Ground-state energy of soft matter in 4 dimensions with the Hertzian repulsion max(0, 1 − r/1.7)^(5/2)

Identical classical particles lie in 4 dimensions at mean density 1, with the pair energy v(r) = max(0, 1 − r/1.7)^(5/2). They may coincide. Bound e₀, the infimum of the energy per particle e over all periodic configurations, with any cell and any number of particles in it.

Bounds are rounded outwards (lower ones down, upper ones up). Unless stated otherwise, gaps come from the printed bounds, and shares of the gap are rounded so that they add up.

Poisson summation gives, for any smooth and rapidly falling radial h,
e = [ĥ(0) − h(0)]/2 + ½ Σ n (v − h)(r) + ½ Σ m ĥ(k),
where n is the mean number of partners at distance r, m ≥ 0 is the Bragg intensity at |k| > 0 (1 for each reciprocal vector of a lattice), and transforms use exp(−2πik·x). The first term is Cohn and Kumar's bound if h ≤ v and ĥ ≥ 0. Numerically v̂(0) = 1.7568, and v̂ stays above −10⁻⁵ up to k = 4.

The best trial crystal from a wider scan, and four of its rivals, with each pair on a site costing v(0) = 1. Both v and e use the unrounded r, and e covers all shells, with the tail bounded.
crystal | per site | first three r (n) on other sites | v(r) | e, at most
ℤ⁴ | 1 | 1 (8), 1.414 (24), 1.732 (32) | 0.109, 0.0116, 0 | 0.5743
A₄ | 1 | 1.156 (20), 1.636 (30), 2.003 (60) | 0.0578, 0.000280, 0 | 0.5822
A₄* | 1 | 1.094 (10), 1.34 (20), 1.729 (20) | 0.0759, 0.0207, 0 | 0.5868
D₄ | 2 | 1.414 (48), 2 (48), 2.449 (192) | 0.0116, 0, 0 | 0.779
A₄* | 2 | 1.301 (20), 1.593 (40), 2.057 (40) | 0.0267, 0.000994, 0 | 0.788

A certificate of degree 3. With x = 0.8πr² and y = πk²/0.8, the transform takes x, x², x³ times e⁻ˣ to 2 − y, 6 − 6y + y², 24 − 36y + 12y² − y³ times 0.8^(−2) e⁻ʸ. So
h = (0.627 + 0.0241x + 0.174x² − 0.0282x³) e⁻ˣ has
ĥ = 0.8^(−2) (1.0424 − 0.0529y − 0.1644y² + 0.0282y³) e⁻ʸ.
Interval arithmetic proves h ≤ v and ĥ ≥ 0. It's nearly tight at r = 0.95 (v = 0.1293, h = 0.1291), r = 1.59 (v = 0.001065, h = 0.0009938) and k = 1.02 (ĥ = 0.00014). With ĥ(0) = 1.6288 it gives e₀ ≥ 0.500.

Higher degrees, verified in the same way, with the best of five widths. Gaps are relative to the correlation energy, 0.3041, by which the upper bound undercuts the 0.8784 of uncorrelated particles. The shells (uncertified) are the first with a weight over 0.001 in the relaxed optimum, the cheapest n, m ≥ 0 that obey Poisson's formula to that degree. No configuration need have them.
degree | x/πr² | r (n) | k (m) | lower bound | gap | seconds (for that width)
3 | 0.8 | 0.945 (7.09), 1.588 (70.6) | 1.019 (11.8) | 0.5047 | 23% | 0.04
7 | 0.8 | 0.994 (8.5), 1.535 (49), 2.254 (166) | 1.009 (9.45), 1.567 (53.1) | 0.5432 | 10% | 0.06
15 | 0.8 | 0.992 (8.35), 1.525 (46.7), 2.164 (107) | 1.006 (9.29), 1.553 (49.1) | 0.5470 | 9.0% | 0.08
27 | 1 | 0.992 (8.35), 1.524 (46.5), 2.151 (97.1) | 1.006 (9.28), 1.551 (48.8) | 0.5473 | 8.9% | 0.1
41 | 1.5 | 0.992 (8.35), 1.524 (46.5), 2.151 (96.9) | 1.006 (9.27), 1.551 (48.8) | 0.5473 | 8.9% | 0.2
So 0.5473 ≤ e₀ ≤ 0.5743.

The gap, from unrounded values, shell by shell in the best trial state:
shell | n or m | share of gap
r = 1 | 8 | under 0.1%
r = 1.414 | 24 | 6.5%
r = 1.732 | 32 | 42.6%
k = 1 | 8 | 0.2%
k = 1.414 | 24 | 27.7%
k = 1.732 | 32 | 15.6%
Farther shells supply 7.4%.

The last h also proves e₀ ≥ 0.8433ρ − 0.296 at every density ρ.